A one-dimensional cluster A₂B₂C with contact forces

The real line holds two bosons A of mass 1, two bosons B of mass 4 and one particle C of mass 2. H = Σpᵢ²/2mᵢ + Σgᵢⱼδ(xᵢ − xⱼ) over ten pairs (ħ = 1), where g(AA) = −2, g(AB) = −1, g(AC) = 0, g(BB) = −2 and g(BC) = −3. Is A₂B₂C stable, and where is the bottom E of its spectrum?

Decimal bounds, including those on the margin of stability, are rounded outwards (lower ones down, upper ones up). Percentages come from the printed bounds.

A pair of reduced mass μ has the cusp exp(−κ|x|), with κ = −μg: κ(AA) = 2 × 1/2 = 1, κ(AB) = 1 × 4/5 = 4/5, κ(AC) = 0 × 2/3 = 0, κ(BB) = 2 × 2 = 4 and κ(BC) = 3 × 4/3 = 4. So A₂ is bound at −½ × 1 × 2 = −1, AB is bound at −½ × 4/5 × 1 = −2/5, B₂ is bound at −½ × 4 × 2 = −4 and BC is bound at −½ × 4 × 3 = −6.

Hall–Post: the internal kinetic energy is the sum of the pairs' relative ones with weights (mᵢ + mⱼ)/12, and each weight divides that pair's energy. That gives E ≥ −1/(1/6) − 4 × (2/5)/(5/12) − 4/(2/3) − 2 × 6/(1/2) = −996/25 = −39.8400.

Barta: E is at least the least Hψ/ψ of any positive ψ. The product ψ of the ten cusps cancels every δ, and decays in each gap at the rate a = Σκ of the pairs spanning it. With vᵢ = −∂ᵢ ln ψ/mᵢ, the 16 orderings up to reflection have
ordering | a | v | Hψ/ψ = −Σ½mv² | probability
AABBC | 13/5, 16/5, 48/5, 8 | −13/5, −3/5, −8/5, 2/5, 4 | −25 | 0.1775
AABCB | 13/5, 16/5, 48/5, 48/5 | −13/5, −3/5, −8/5, 0, 12/5 | −101/5 | 0.1479
AACBB | 13/5, 16/5, 56/5, 48/5 | −13/5, −3/5, −4, 2/5, 12/5 | −157/5 | 0.1268
ABABC | 13/5, 53/5, 48/5, 8 | −13/5, −2, 1, 2/5, 4 | −141/5 | 0.0536
ABACB | 13/5, 53/5, 48/5, 48/5 | −13/5, −2, 1, 0, 12/5 | −117/5 | 0.0447
ABBAC | 13/5, 53/5, 53/5, 8 | −13/5, −2, 0, 13/5, 4 | −769/25 | 0.0485
ABBCA | 13/5, 53/5, 53/5, 13/5 | −13/5, −2, 0, 4, 13/5 | −769/25 | 0.1494
ABCAB | 13/5, 53/5, 53/5, 48/5 | −13/5, −2, 0, 1, 12/5 | −117/5 | 0.0405
ABCBA | 13/5, 53/5, 53/5, 13/5 | −13/5, −2, 0, 2, 13/5 | −569/25 | 0.0747
ACABB | 13/5, 53/5, 56/5, 48/5 | −13/5, −4, −3/5, 2/5, 12/5 | −157/5 | 0.0383
ACBAB | 13/5, 53/5, 53/5, 48/5 | −13/5, −4, 0, 1, 12/5 | −157/5 | 0.0405
BAABC | 48/5, 53/5, 48/5, 8 | −12/5, −1, 1, 2/5, 4 | −721/25 | 0.0145
BAACB | 48/5, 53/5, 48/5, 48/5 | −12/5, −1, 1, 0, 12/5 | −601/25 | 0.0121
BABAC | 48/5, 53/5, 53/5, 8 | −12/5, −1, 0, 13/5, 4 | −157/5 | 0.0131
BACAB | 48/5, 53/5, 53/5, 48/5 | −12/5, −1, 0, 1, 12/5 | −601/25 | 0.0055
BBAAC | 48/5, 56/5, 53/5, 8 | −12/5, −2/5, 3/5, 13/5, 4 | −157/5 | 0.0124
The least value, in AACBB, ACABB, ACBAB, BABAC and BBAAC, proves E ≥ −157/5 = −31.4000. The probabilities go as 1/Πa, halved for ABCBA and BACAB with no separate mirror image, and averaging with their unrounded values gives E ≤ −26.8159.

The v need not be a gradient. Squaring ∂ᵢ + mᵢvᵢ proves E ≥ −max Σ½mv² whenever the separation speeds of two neighbours, before and after their exchange, add up to at least −2g: 4 for AA, 2 for AB, 0 for AC, 4 for BB and 6 for BC. The optimum rounds to this, with v reversed and negated in mirror images.
ordering | v | Σ½mv²
AABBC | −2.99, −0.99, −1.53, 0.47, 4.12 | 27.0581
AABCB | −3.1, −1.1, −1.85, 0.37, 2.72 | 27.1887
AACBB | −2.79, −0.79, −3.47, 0.31, 2.31 | 27.1094
ABABC | −2.71, −1.94, 0.6, 0.51, 3.91 | 27.18755
ABACB | −2.77, −2.13, 0.62, 0.04, 2.64 | 27.04325
ABBAC | −2.61, −1.89, 0.11, 2.2, 3.75 | 27.05695
ABBCA | −2.34, −1.94, 0.06, 3.79, 2.24 | 27.1451
ABCAB | −2.69, −2.23, 0.25, 0.83, 2.56 | 27.078
ABCBA | −2.54, −2.27, 0, 2.27, 2.54 | 27.0632
ACABB | −2.52, −3.56, −0.88, 0.31, 2.31 | 27.1004
ACBAB | −2.44, −3.61, −0.09, 0.72, 2.32 | 27.0491
BAABC | −2.36, −1.13, 0.87, 0.55, 3.78 | 27.0495
BAACB | −2.49, −1.13, 0.87, −0.15, 2.62 | 27.1684
BABAC | −2.29, −1.01, 0.13, 2.45, 3.62 | 27.1377
BACAB | −2.56, −1.02, 0, 1.02, 2.56 | 27.2548
BBAAC | −2.29, −0.29, 0.57, 2.57, 3.61 | 27.1534
In ABBCA, for instance, AB has 0.4 + 1.6 = 2 with BABCA, BB has 2 × 2 = 4, BC has 3.73 + 2.27 = 6 with ABCBA and CA has −1.55 + 1.55 = 0 with ABBAC. Hence E ≥ −27.2548.

For an upper bound, let the rate in a gap depend freely on the two groups that it separates: a = 2.6 for A–AB₂C, 9.8 for B–A₂BC, 8 for C–A₂B₂, 3.6 for A₂–B₂C, 10.8 for AB–ABC, 10.2 for AC–AB₂, 10.9 for B₂–A₂C and 10.2 for BC–A₂B.
ordering | probability | v | Σ½mv² | contacts Σga
AABBC | 0.1613 | −2.6, −1, −1.65, 0.55, 4 | 25.93 | −5.2 − 3.6 − 20.4 − 24 = −53.2
AABCB | 0.1317 | −2.6, −1, −1.65, 0.2, 2.45 | 21.37 | −5.2 − 3.6 − 30.6 − 29.4 = −68.8
AACBB | 0.1232 | −2.6, −1, −3.65, 0.275, 2.45 | 29.36 | −5.2 − 32.7 − 19.6 = −57.5
ABABC | 0.0538 | −2.6, −2.05, 0.6, 0.55, 4 | 28.57 | −2.6 − 10.8 − 10.2 − 24 = −47.6
ABACB | 0.0439 | −2.6, −2.05, 0.6, 0.2, 2.45 | 24.01 | −2.6 − 10.8 − 29.4 = −42.8
ABBAC | 0.0538 | −2.6, −2.05, 0.15, 2.2, 4 | 30.25 | −2.6 − 21.6 − 10.2 = −34.4
ABBCA | 0.1655 | −2.6, −2.05, 0.15, 3.8, 2.6 | 29.65 | −2.6 − 21.6 − 30.6 = −54.8
ABCAB | 0.0415 | −2.6, −2.05, 0, 1, 2.45 | 24.29 | −2.6 − 32.4 − 9.8 = −44.8
ABCBA | 0.0781 | −2.6, −2.05, 0, 2.05, 2.6 | 23.57 | −2.6 − 32.4 − 32.4 − 2.6 = −70
ACABB | 0.0435 | −2.6, −3.8, −0.7, 0.275, 2.45 | 30.22 | −10.9 − 19.6 = −30.5
ACBAB | 0.0439 | −2.6, −3.8, −0.15, 1, 2.45 | 30.37 | −30.6 − 10.8 − 9.8 = −51.2
BAABC | 0.0143 | −2.45, −1, 0.6, 0.55, 4 | 29.29 | −9.8 − 21.6 − 10.2 − 24 = −65.6
BAACB | 0.0116 | −2.45, −1, 0.6, 0.2, 2.45 | 24.73 | −9.8 − 21.6 − 29.4 = −60.8
BABAC | 0.0143 | −2.45, −1, 0.15, 2.2, 4 | 30.97 | −9.8 − 10.8 − 10.2 = −30.8
BACAB | 0.0055 | −2.45, −1, 0, 1, 2.45 | 25.01 | −9.8 − 9.8 = −19.6
BBAAC | 0.0141 | −2.45, −0.275, 0.7, 2.2, 4 | 30.82 | −19.6 − 10.9 − 20.4 = −50.9
The unrounded entries give E ≤ −26.9415, and sums of 3, 8 and 24 such functions, with identical particles told apart and then symmetrized, give −26.9586, −26.9865 and −27.0061 (3.6 s).

Against E ≤ −27.0061, relative gaps are 48% for Hall–Post, 16% for Barta and 0.38% for the unrounded v, whose bound is −27.1095 (50 ms). Uncertified, the optimum's multipliers (and the trial state) give probability 0.190 (0.175) to ABBCA, 0.146 (0.153) to AABBC and 0.111 (0.124) to AABCB, the trial state's three likeliest orderings, while ⟨δ⟩ is 1.57 (1.55) for AA, 1.88 (1.88) for AB, 1.65 (1.67) for AC, 5.66 (5.74) for BB and 5.37 (5.32) for BC.

The same bound on the fragments gives thresholds of at least −23.1146 for A + AB₂C, at least −22.5242 for A₂ + B₂C, at least −9.3017 for C + A₂B₂, at least −8.4817 for B + A₂BC, at least −8.4020 for BC + A₂B, at least −6.8266 for AB + ABC, at least −5.4866 for AC + AB₂ and at least −5.0001 for B₂ + A₂C. So A₂B₂C is stable, by at least 3.8915, or about 14% of |E|.